Which orbitals need the T2′ condition: phosphorane with its P–H6 bond stretched to 1.95 Å, in 6-31G*

Phosphorane (H₅P, SMILES [PH5]), with its P–H6 bond stretched from 1.38 to 1.95 Å. Its nuclei are fixed at these points, in Å:
P 0 0 −0.028
H2 1.487 0 −0.028
H3 0 −1.198 −0.72
H4 −1.487 0 −0.028
H5 0 1.198 −0.72
H6 0 0 1.922
We keep 10 electrons in 23 localized RHF/6-31G* orbitals, and freeze 10 core electrons. Filled in Hartree–Fock: 1 = σ(P–H2), 2 = σ(P–H3), 3 = σ(P–H4), 4 = σ(P–H5), 5 = σ(P–H6). Empty: 6 = σ*(H2–P–H4), 7 = σ*(P–H3), 8 = σ*(P–H5), 9 = σ*(P–H6). Outer (empty, and beyond the valence shells): 10–18 = s, px, py, pz, dxy, dyz, dz², dxz, dx²−y² on P; 19 = s on H2; 20 = s on H3; 21 = s on H4; 22 = s on H5; 23 = s on H6.

H is the Hamiltonian in these orbitals, defined by its integrals rounded to doubles, and E₀ is its lowest singlet energy, in this finite basis and not the continuum. Energies are in millihartree, measured from the Hartree–Fock energy, rounded to −343.44325 hartree. Hartree–Fock means the solution that our iterations reach, which need not be the lowest. Bounds are proved, rounding errors included, and other numbers are only computed. The bounds are rounded outwards, and the windows between them come from the printed numbers, as do percentages. A solve can stop short of its optimum, usually by under 0.1 millihartree, so two solves of the same program can differ slightly.

A lower bound L comes from a semidefinite program that writes H − L as a sum of squares, plus terms that vanish at this electron number and spin. The P, Q and G conditions supply the squares O†O in which O is a sum of terms a_p a_q (P), of terms a†_p a†_q (Q), or of terms a†_p a_q and a constant (G). The T2′ condition supplies (C + u)†(C + u) + (C + v)(C + v)†, whose three-body parts cancel. Here C is a sum of cubic terms a†_p a_q a_r, and u and v are sums of single annihilators. We use the doublet part of T2′, in which C has spin ½ and is a sum of terms E_pq a_r, where E_pq = a†_p↑ a_q↑ + a†_p↓ a_q↓. The dual program minimizes the energy over one- and two-electron density matrices that give the vanishing terms a zero mean and no allowed square a negative one. No real state need have these relaxed density matrices. A square's mean is a quadratic form in its coefficients, so each condition says that this form's matrix has no negative eigenvalue. To write it, we normal-order the terms with respect to Hartree–Fock, and count distinct products of spin-orbital operators as orthonormal.

An upper bound comes from a trial state, for which we try two or more choices of orbitals and starting point, suggested by a rough solve with T2′, and keep the most promising. Apart from the bound, we compute the state's second-order perturbation correction, from a random sample of its terms if there are too many to sum.

A selected-CI trial state of about 1 million determinants in natural orbitals gives E₀ ≤ −167.9, and second-order perturbation theory would lower its energy by 0.24. P, Q and G give E₀ ≥ −218.9, so the window between the bounds is 51.0 wide.

The whole T2′ matrix has rows for 23³ = 12167 index triples pqr. It gives E₀ ≥ −169.7, a window of 1.8. To see which orbitals it needs, we now allow only the triples with all three indices in a set A, and let u and v range over all orbitals. Each round tries adding each group of orbitals to A, and also loosening the rule so that a triple needs one index fewer in A, and keeps the change that gains most per new triple. Where two tries are the same up to symmetry, we may solve just one. We stop once we have 94% of the whole matrix's gain or 70% of its triples, or when only one group is left. A group's change in occupation is the sum of |occupation − Hartree–Fock occupation| over its orbitals.
group | orbitals | change in occupation in the trial state | in the relaxed density matrices of P, Q and G
σ(P–H2) | 1 | 0.049 | 0.077
σ(P–H3) | 2, 7 | 0.063 | 0.094
σ(P–H4) | 3 | 0.049 | 0.077
σ(P–H5) | 4, 8 | 0.063 | 0.094
σ(P–H6) | 5, 9 | 0.231 | 0.279
σ(H2–P–H4) | 6 | 0.029 | 0.040
outer(P) | 10–18 | 0.049 | 0.080
outer(H2) | 19 | 0.003 | 0.004
outer(H3) | 20 | 0.003 | 0.004
outer(H4) | 21 | 0.003 | 0.004
outer(H5) | 22 | 0.003 | 0.004
outer(H6) | 23 | 0.002 | 0.003

Before trying a change, we find the lowest and the fifth-lowest eigenvalue of the enlarged T2′ matrix at the present relaxed density matrices, in thousandths. A negative eigenvalue is a violation, and any above −0.05 is shown as 0. We also find the excess pair energy: how much lower the relaxed density matrices put the mean of H's double excitations ij → ab, from occupied to empty orbitals, than the trial state does. It counts the excitations whose four indices would contain an allowed triple for the first time. We leave it out where it is negligible for every change, and altogether if the relaxed one-electron density matrix, with either none or all of the triples, is far from the trial state's.

We start with σ(P–H3) and σ(P–H6), where the trial state changes the occupations most. That allows 4³ = 64 triples and gives E₀ ≥ −218.9, a window of 51.0.

Round 1, with A = {2, 5, 7, 9}.
change | new triples | lowest eigenvalue | fifth | excess pair energy
σ(P–H2) | 61 | −2.5 | −1.1 | 4.0
σ(P–H4) | 61 | −2.5 | −1.1 | 4.0
σ(P–H5) | 152 | −7.6 | −5.7 | 7.3
σ(H2–P–H4) | 61 | −1.0 | 0 | 2.6
outer(P) | 2133 | −4.8 | −2.6 | 13.0
outer(H2) | 61 | −0.1 | 0 | 0.0
outer(H3) | 61 | −0.3 | 0 | 0.2
outer(H4) | 61 | −0.1 | 0 | 0.0
outer(H5) | 61 | −0.1 | 0 | 0.0
outer(H6) | 61 | −0.2 | 0 | 0.0
looser rule | 912 | −9.5 | −7.8 | 11.9
Gains (here and below, from the unrounded bounds), largest first: looser rule 2.4, outer(P) 1.4, σ(P–H5) 0.57, σ(P–H2) 0.07, σ(P–H4) 0.07, σ(H2–P–H4) 0.01, outer(H3) 0.01, outer(H6) 0.01, outer(H2) 0.00, outer(H4) 0.00, outer(H5) 0.00.
We add σ(P–H5), which allows 6³ = 216 triples and gives E₀ ≥ −218.3, a window of 50.4.

Round 2, with A = {2, 4, 5, 7–9}.
change | new triples | lowest eigenvalue | fifth | excess pair energy
σ(P–H2) | 127 | −4.8 | −2.9 | 5.7
σ(P–H4) | 127 | −4.8 | −2.9 | 5.7
σ(H2–P–H4) | 127 | −3.2 | −0.8 | 4.9
outer(P) | 3159 | −11.2 | −6.8 | 20.4
outer(H2) | 127 | −0.1 | −0.1 | 0.0
outer(H3) | 127 | −0.7 | −0.3 | 0.3
outer(H4) | 127 | −0.1 | −0.1 | 0.0
outer(H5) | 127 | −0.7 | −0.3 | 0.3
outer(H6) | 127 | −0.3 | −0.2 | 0.1
looser rule | 1836 | −13.5 | −9.7 | 17.4
Gains, largest first: looser rule 9.5, outer(P) 8.9, σ(P–H2) 0.69, σ(P–H4) 0.69, σ(H2–P–H4) 0.18, outer(H3) 0.07, outer(H5) 0.07, outer(H6) 0.03, outer(H2) 0.01, outer(H4) 0.01.
We add σ(P–H2), which allows 7³ = 343 triples and gives E₀ ≥ −217.6, a window of 49.7.

Round 3, with A = {1, 2, 4, 5, 7–9}.
change | new triples | lowest eigenvalue | fifth | excess pair energy
σ(P–H4) | 169 | −9.2 | −6.1 | 5.3
σ(H2–P–H4) | 169 | −7.3 | −5.0 | 5.1
outer(P) | 3753 | −14.3 | −8.2 | 20.0
outer(H2) | 169 | −0.3 | −0.2 | 0.0
outer(H3) | 169 | −0.9 | −0.3 | 0.4
outer(H4) | 169 | −0.3 | −0.1 | 0.0
outer(H5) | 169 | −0.9 | −0.3 | 0.4
outer(H6) | 169 | −0.5 | −0.2 | 0.2
looser rule | 2352 | −16.6 | −12.1 | 20.1
Gains, largest first: looser rule 20.1, outer(P) 14.9, σ(P–H4) 2.2, σ(H2–P–H4) 1.5, outer(H3) 0.18, outer(H5) 0.18, outer(H6) 0.08, outer(H2) 0.07, outer(H4) 0.04.
We add σ(P–H4), which allows 8³ = 512 triples and gives E₀ ≥ −215.4, a window of 47.5.

Round 4, with A = {1–5, 7–9}.
change | new triples | lowest eigenvalue | fifth | excess pair energy
σ(H2–P–H4) | 217 | −11.5 | −7.0 | 5.9
outer(P) | 4401 | −16.6 | −9.6 | 20.1
outer(H2) | 217 | −0.5 | −0.3 | 0.0
outer(H3) | 217 | −1.2 | −0.4 | 0.6
outer(H4) | 217 | −0.5 | −0.3 | 0.0
outer(H5) | 217 | −1.1 | −0.4 | 0.6
outer(H6) | 217 | −0.6 | −0.2 | 0.3
looser rule | 2880 | −16.2 | −10.6 | 23.9
Gains, largest first: looser rule 32.6, outer(P) 23.9, σ(H2–P–H4) 4.1, outer(H3) 0.40, outer(H5) 0.40, outer(H6) 0.21, outer(H2) 0.17, outer(H4) 0.17.
We add σ(H2–P–H4), which allows 9³ = 729 triples and gives E₀ ≥ −211.3, a window of 43.4.

Round 5, with A = {1–9}.
change | new triples | lowest eigenvalue | fifth | excess pair energy
outer(P) | 5103 | −18.2 | −9.8 | 17.4
outer(H2) | 271 | −0.9 | −0.4 | 0.4
outer(H3) | 271 | −1.1 | −0.4 | 0.6
outer(H4) | 271 | −0.9 | −0.4 | 0.4
outer(H5) | 271 | −1.1 | −0.4 | 0.6
outer(H6) | 271 | −0.5 | −0.2 | 0.3
looser rule | 3402 | −12.7 | −8.9 | 18.9
Gains, largest first: looser rule 32.3, outer(P) 31.6, outer(H3) 0.53, outer(H5) 0.53, outer(H2) 0.47, outer(H4) 0.47, outer(H6) 0.26.
We loosen the rule to at least two indices in A, which allows 9³ + 3·9²·14 = 4131 triples and gives E₀ ≥ −179.0, a window of 11.1.

Round 6, with A = {1–9}.
change | new triples | lowest eigenvalue | fifth
outer(P) | 6561 | −3.5 | −1.2
outer(H2) | 769 | −1.1 | −0.2
outer(H3) | 769 | −1.2 | −0.2
outer(H4) | 769 | −1.1 | −0.2
outer(H5) | 769 | −1.2 | −0.2
outer(H6) | 769 | −0.5 | −0.1
looser rule | 5292 | −3.8 | −1.2
Gains, largest first: looser rule 9.0, outer(P) 7.7, outer(H3) 0.95, outer(H5) 0.95, outer(H2) 0.88, outer(H4) 0.88, outer(H6) 0.41.
We loosen the rule to at least one index in A, which allows 23³ − 14³ = 9423 triples and gives E₀ ≥ −170.0, a window of 2.1.

So 77% of the triples gain 48.9 of the possible 49.2, or 99%.